Barta bounds for the even (0,0) level of charges 5 and 2 in a plane at R = 0.4

An electron in ℝ² has H = −½Δ − 5/r_A − 2/r_B in atomic units, with A and B fixed 0.4 apart. With ξ = (r_A+r_B)/0.4 and η = (r_B−r_A)/0.4, the even (0,0) state is f(ξ)g(η), where f has no node and g has no node. We enclose its energy E without any integral.

Bounds are rounded outwards (lower ones down, upper ones up). Gaps come from the printed bounds.

The atomic ψ = exp(−10r_A) has Hψ/ψ = −50 − 2/r_B, which has no floor. With both cusps, exp(−10r_A − 4r_B) has Hψ/ψ = −58 − 40cos θ, where AB subtends θ at the electron, so −98 ≤ E ≤ −18.

For E = −(25/2)p², 2r_Ar_B(H−E) acts on fg as the sum of
X = −(ξ²−1)∂² − ξ∂ + p²(ξ²−1) − 2.8ξ and Y = −(1−η²)∂² + η∂ + p²(1−η²) − 1.2η.
X's lowest eigenvalue α and Y's lowest β grow with p and cancel at this level, so α + β ≥ 0 at some p proves E ≥ −(25/2)p². By Barta's inequality they lie within the ranges of Xf/f and Yg/g for positive trial functions.

From below, take p = 2.115, t = (ξ−1)/(ξ+1) in [0,1), and f = (ξ+1)^(0.162) e^(−2.115ξ)h(t). Then Xf/f has the term (4.23×0.662 − 2.8)ξ ≥ 0.00026, and the rest is −0.7663 + 0.0548t − [t(1−t)²h″ + (0.5 − 10.136t + 1.176t²)h′]/h. Put h = exp(∫v dt) with v = −0.005. That makes the rest
−0.7638 + 0.0041t + 0.0059t² − (3×10⁻⁵)t³,
which runs from −0.7638 at t = 0 to −0.7538 at 1. Adding the ξ term's 0.00026, α ≥ −0.764.
Put g = exp(∫v dη) with v = 1.559 + 0.768η − 0.359η². Then Yg/g = 4.4732 − 1.2η − 4.4732η² − (1−η²)(3.1985 + 1.6766η − 0.5295η² − 0.5514η³ + 0.1289η⁴) + η(1.559 + 0.768η − 0.359η²)
= 1.2747 − 1.3176η + 0.0228η² + 1.8690η³ − 0.6584η⁴ − 0.5514η⁵ + 0.1289η⁶,
whose turning and end values are 0.7680 at η = −1, 1.6870 at −0.47, 0.7688 at 0.68, 0.7808 at 0.90 and 0.7680 at 1. So β ≥ 0.768, α + β ≥ 0.004, and E ≥ −(25/2)(2.115)² ≥ −55.92. Here and below, coefficients are shown rounded, but each step and value uses the exact ones.

From above, take p = 2.09, and f = (ξ+1)^(0.16) e^(−2.09ξ)h(t). Then Xf/f has the term (4.18×0.66 − 2.8)ξ ≤ −0.0412, and the rest is −0.7488 + 0.0544t − [t(1−t)²h″ + (0.5 − 10.04t + 1.18t²)h′]/h. Put h = exp(∫v dt) with v = −0.01. That makes the rest
−0.7438 − 0.0461t + 0.012t² − 0.0001t³,
which runs from −0.7438 at t = 0 to −0.7780 at 1. Adding the ξ term's −0.0412, α ≤ −0.785.
Put g = exp(∫v dη) with v = 1.86 + 0.16η − 0.05η². Then Yg/g = 4.3681 − 1.2η − 4.3681η² − (1−η²)(3.6196 + 0.4952η − 0.1604η² − 0.016η³ + 0.0025η⁴) + η(1.86 + 0.16η − 0.05η²)
= 0.7485 + 0.1648η − 0.4281η² + 0.4612η³ − 0.1629η⁴ − 0.016η⁵ + 0.0025η⁶,
whose turning and end values are −0.4500 at η = −1, 0.7711 at 0.40, 0.7706 at 0.62, 0.7713 at 0.87 and 0.7700 at 1. So β ≤ 0.772, α + β ≤ −0.013, and E ≤ −(25/2)(2.09)² ≤ −54.60.

At p = 2.115, α's floor −0.764 becomes −0.766 without the coefficient −0.005. At p = 2.115, β's floor 0.768 becomes −0.80 without the coefficient 1.559, 0.00 without the coefficient 0.768 and 0.24 without the coefficient −0.359. Without (ξ+1)^(0.162), Xf/f would fall like −0.685ξ and give no bound.

Tuning p and the polynomials in the two exponents, of the listed degrees in t and η, gives these bounds on E. It starts from a fit to the finite-difference results below. The slack is how far the floors lie under α and β at the true p.
degrees | lower | upper | gap/(−E) | slack under α, β | time
0, 0 | −203 | −19 | 333% | 0.003, 2 | 3 ms
0, 1 | −98.1 | −53.3 | 81% | 0.003, 0.8 | 30 ms
1, 2 | −59.0 | −55.0 | 7.2% | 3×10⁻⁵, 0.1 | 60 ms
1, 3 | −55.79 | −55.12 | 1.2% | 3×10⁻⁵, 0.02 | 60 ms
2, 4 | −55.32 | −55.16 | 0.29% | <10⁻⁶, 0.004 | 60 ms
3, 6 | −55.214 | −55.200 | 0.025% | <10⁻⁶, 0.0004 | 0.1 s
4, 8 | −55.2078 | −55.2025 | 0.0096% | <10⁻⁶, 0.0001 | 0.1 s

Finite differences, uncertified, give E ≈ −55.2050 and α = −β ≈ −0.7788. At degree 3, the best Yg/g touches its floor at −1.00 (weight 0.02), 0.68 (weight 0.41) and 1.00 (weight 0.57), the weights being the Lagrange multipliers of the search for the highest floor. As a distribution these have ⟨η⟩ = 0.83 and ⟨η²⟩ = 0.78, against the true 0.85 and 0.78.